Moment bounds for ions of spin 1 and 3/2 bridged by a radical ligand

The cluster has six orbitals and six electrons, with model parameters in eV:
- ion A: orbitals d₁ and d₂ at ε = −5.3; U = 4, J = 0.6
- ligand L: orbital π at ε = −0.5; U = 3
- ion B: orbitals d₁, d₂ and d₃ at ε = −8.1; U = 4, J = 0.6
Each atom has Σ εᵢnᵢ + U Σ nᵢ↑nᵢ↓, plus Kanamori's (U − 5J/2)nᵢnⱼ − 2J Sᵢ·Sⱼ + J(c†ᵢ↑c†ᵢ↓cⱼ↓cⱼ↑ + h.c.) for each pair of its orbitals. The hopping −t Σσ (c†ᵢσ cⱼσ + h.c.) has t = 0.5 for A(d₁)–L(π) and B(d₁)–L(π).

E(S) is this finite model's lowest energy with total spin S, measured from −26.6 eV, the rounded minimum without hopping. Do high-degree operators on single atoms or bilinears between atoms give the better lower bound?

Bounds are rounded outwards (lower ones down, upper ones up, after a tiny safety margin that can shift even round values). Gaps and percentages come from the printed numbers, and those marked ≤ are rounded up.

Writing n(s) for n electrons with spin s, the interacting atoms have these lowest energies at and near their fillings:
- A: 1(1/2) at −5.3; 2(0) at −7.2; 2(1) at −8.4; 3(1/2) at −6.9
- L: 0(0) at 0; 1(1/2) at −0.5; 2(0) at 2
- B: 2(0) at −12.8; 2(1) at −14; 3(1/2) at −15.9; 3(3/2) at −17.7; 4(0) at −15; 4(1) at −16.2

Without hopping, a lowest state has 2(1) on A, 1(1/2) on L and 3(3/2) on B, at −8.4 − 0.5 − 17.7. With it, numerical eigenvectors give E(0) ≤ −0.21851, E(1) ≤ −0.32107, E(2) ≤ −0.37888 and E(3) ≤ 0.0001. For certified lower bounds we minimize ⟨H⟩ over symmetric moments that make ⟨X†Y⟩ positive semidefinite for X and Y in one list for the whole cluster, in a state annihilated by Σnᵢ − 6, by the total Sᶻ − S and S⁺, and by operators that lead to an impossible sector. The list always has 1, c, c† and the bilinears within each atom.

One route adds the bilinears between atoms, which gives the D, Q and G conditions. The other makes each interacting atom's density matrix positive, and adds the spin-½ parts of its cubic operators c†cc and quintic ones c†c†ccc, with adjoints, in which just one orbital, a hopping one, appears an odd number of times. For example, with A's orbitals numbered in order, the commutator of c₁↑ with that atom's energy is −5.3c₁↑ + 4n₁↓c₁↑ + 2.2n₂↑c₁↑ + 2.8n₂↓c₁↑ − 0.6S⁻₂c₁↓ + 0.6c†₁↓c₂↓c₂↑. Spin dressing adds Sᶻc↑ + S⁻c↓, with an ion's spin and another atom's hopping electron.

constraints | moments for each S | seconds | E(0) ≥ | E(1) ≥ | E(2) ≥ | gap/|E(2)|
atomic density matrices | 68, 129, 129 | 0.2 | −1.415 | −1.415 | −1.158 | 206%
those + cubic | 110, 213, 213 | 0.5 | −0.462 | −0.459 | −0.3917 | 3.4%
those + cubic + quintic | 248, 489, 489 | 1.6 | −0.458 | −0.454 | −0.3903 | 3.0%
DQG | 79, 170, 170 | 0.3 | −0.2651 | −0.3715 | −0.37889 | ≤0.01%
DQG + atomic density matrices | 101, 213, 213 | 0.4 | −0.2626 | −0.3696 | −0.37889 | ≤0.01%
both routes | 263, 537, 537 | 1.7 | −0.2268 | −0.3611 | −0.37889 | ≤0.01%
both + spin dressing | 333, 698, 698 | 3.5 | −0.21883 | −0.3410 | −0.37889 | ≤0.01%

For the quintet, which hopping takes down to −0.379 eV, DQG ends within 0.01 meV, while the atomic route leaves 11.42 meV. The trial states put the triplet 57.81 meV above the quintet, and the table proves at least 37.88 meV. These are some uncertified optimal moments for S = 2, each rounded on its own, where a hop is Σσ (c†c + h.c.).

mean of | first row | with cubic | DQG | last row | trial state, symmetrized
electrons in A(d₁) | 1.000 | 1.049 | 1.049 | 1.049 | 1.049
electrons in A(d₂) | 1.000 | 1.000 | 1.000 | 1.000 | 1.000
electrons in L(π) | 1.000 | 0.906 | 0.908 | 0.908 | 0.908
electrons in B(d₁) | 1.000 | 1.045 | 1.043 | 1.043 | 1.043
electrons in B(d₂) | 1.000 | 1.000 | 1.000 | 1.000 | 1.000
spin squared on A | 1.899 | 1.897 | 1.901 | 1.901 | 1.901
spin squared on B | 3.622 | 3.633 | 3.640 | 3.640 | 3.640
hop A(d₁)–L(π) | 1.441 | 0.816 | 0.777 | 0.777 | 0.777
hop L(π)–B(d₁) | 1.148 | 0.642 | 0.638 | 0.638 | 0.638
spin product of A and B | 0.792 | 1.270 | 1.383 | 1.383 | 1.383

Scaling every hopping changes the comparison as follows.

S | factor | E(S) ≤ | with cubic | gap | DQG | gap
0 | 0.25 | −0.0137 | −0.0318 | 132% | −0.0179 | 31%
0 | 0.5 | −0.0549 | −0.1250 | 128% | −0.0702 | 28%
0 | 2 | −0.8474 | −1.480 | 75% | −0.9128 | 7.7%
0 | 4 | −2.9325 | −3.961 | 35% | −2.9720 | 1.3%
1 | 0.25 | −0.0209 | −0.0314 | 50% | −0.0260 | 24%
1 | 0.5 | −0.0829 | −0.1234 | 49% | −0.1009 | 22%
1 | 2 | −1.1424 | −1.473 | 29% | −1.2298 | 7.7%
1 | 4 | −3.4394 | −3.950 | 15% | −3.5170 | 2.3%
2 | 0.25 | −0.025252 | −0.02599 | 2.9% | −0.025254 | ≤0.01%
2 | 0.5 | −0.099707 | −0.1030 | 3.3% | −0.099708 | ≤0.01%
2 | 2 | −1.28608 | −1.3123 | 2.0% | −1.28609 | ≤0.01%
2 | 4 | −3.66594 | −3.6933 | 0.75% | −3.66595 | ≤0.01%